Frustrating spins 5/2 and 7/2 on a 6-site fragment of the face-centred cubic lattice

Sites 1, 2, 3, 5, 6 have spin s = 5/2; site 4 has spin s = 7/2. H = Σ J Sᵢ·Sⱼ over 9 bonds:
J = 3 on 1–2
J = 2 on 2–4, 3–4, 4–5, 4–6
J = x on 2–3, 2–5, 3–5, 3–6
As x rises from 0, bound the first point x* at which the ground state's total spin changes.

Bounds are rounded outwards (lower ones down, upper ones up), and the intercepts and slopes of the states' lines are rounded up. Percentages come from the printed bounds.

Write H = A + xB. For x ≤ 0, Lieb–Mattis applies to the sublattices {1,4} and {2,3,5,6}, of spins 5/2 + 7/2 = 6 and 4×5/2 = 10, so S = 4. Let E be the lowest energy with S = 4, and F that of the other 16 sectors. Certified diagonalization (0.9 s) gives, at x = 0:
S | multiplets | energy ≥ | slope ⟨B⟩ ≤
0 | 120 | −72.024 | −8.221
1 | 346 | −78.897 | −1.489
2 | 530 | −85.798 | 6.103
3 | 654 | −92.718 | 14.622
4 | 710 | −99.653 | 24.100
5 | 700 | −96.150 | 23.292
6 | 636 | −91.248 | 22.735
7 | 535 | −84.422 | 22.690
The 9 sectors left out have energy ≥ −75.174.

Split B into solvable pieces, with S(…) summing spins:
  0.5 S(2,3,5)² ≥ 0.5×(1/2)×(3/2) = 0.375
  S₃·S₆ ≥ −(5/2)×(5/2 + 1) = −8.75
Subtract the squares' s(s+1) terms, 1.5×8.75 = 13.125. So B ≥ 0.375 − 8.75 − 13.125 = −21.5. By Weyl, F ≥ −96.15 − 21.5x while E's state at x = 0 gives E ≤ −99.652 + 24.1x, so x* ≥ 3.502/45.6 ≥ 0.0767.

E and F are concave, so they lie above their chords and below their states' lines ⟨A⟩ + x⟨B⟩. The spin holds while one of E's lines is under F's chords, and has changed once one of F's lines is under E's chords. A coarse scan first finds the spin changed at x = 1, so start there.
x = 1: E ≥ −78.078 with line −87.714 + 9.638x, and F ≥ −81.155 (S = 1) with line −77.168 − 3.985x.
  −99.652 + 24.1x minus F's chord is −3.502 at 0 and 5.603 at 1, so x* ≥ 1×3.502/9.105 ≥ 0.38.
  −77.168 − 3.985x minus E's chord is 22.485 at 0 and −3.075 at 1, so x* ≤ 1×22.485/25.56 ≤ 0.88.
x = 0.5: E ≥ −87.801 with line −99.342 + 23.086x, and F ≥ −85.59 (S = 3) with line −92.464 + 13.749x.
  [0, 0.5] is safe: at worst, at 0.5, −87.799 < −85.590.
  −99.342 + 23.086x minus F's chord is −2.209 at 0.5 and 4.899 at 1, so x* ≥ 0.5 + 0.5×2.209/7.108 ≥ 0.65.
  −77.168 − 3.985x minus E's chord is 8.6405 at 0.5 and −3.075 at 1, so x* ≤ 0.5 + 0.5×8.6405/11.7155 ≤ 0.87.
x = 0.8: E ≥ −81.186 with line −97.296 + 20.139x, and F ≥ −81.68 (S = 3) with line −91.156 + 11.846x.
  −97.296 + 20.139x minus F's chord is −1.6365 at 0.5 and 0.4952 at 0.8, so x* ≥ 0.5 + 0.3×1.6365/2.1317 ≥ 0.730.
  −91.156 + 11.846x minus E's chord is 2.568 at 0.5 and −0.4932 at 0.8, so x* ≤ 0.5 + 0.3×2.568/3.0612 ≤ 0.752.
x = 0.74: E ≥ −82.4307 with line −98.1742 + 21.2751x, and F ≥ −82.4115 (S = 3) with line −91.6711 + 12.5132x.
  [0.5, 0.74] is safe: at worst, at 0.74, −82.430 < −82.412.
  −98.1742 + 21.2751x minus F's chord is −0.019126 at 0.74 and 0.52588 at 0.8, so x* ≥ 0.74 + 0.06×0.019126/0.545006 ≥ 0.7421.
  −91.6711 + 12.5132x minus E's chord is 0.019368 at 0.74 and −0.47454 at 0.8, so x* ≤ 0.74 + 0.06×0.019368/0.493908 ≤ 0.7424.

So 0.7421 ≤ x* ≤ 0.7424. The width is 0.040% of the lower end, and Weyl's bound reached 10% of that end. To first order in x, S = 3 would cross at (−92.718 + 99.653)/(24.1 − 14.622) ≈ 0.732. Classical spins start to cant near 0.700. Further diagonalization finds a ground state with S = 3 at x = 0.744; S = 1 at x = 1, 2 and 3; S = 2 at x = 4 and 6; S = 3 at x = 10 and 20.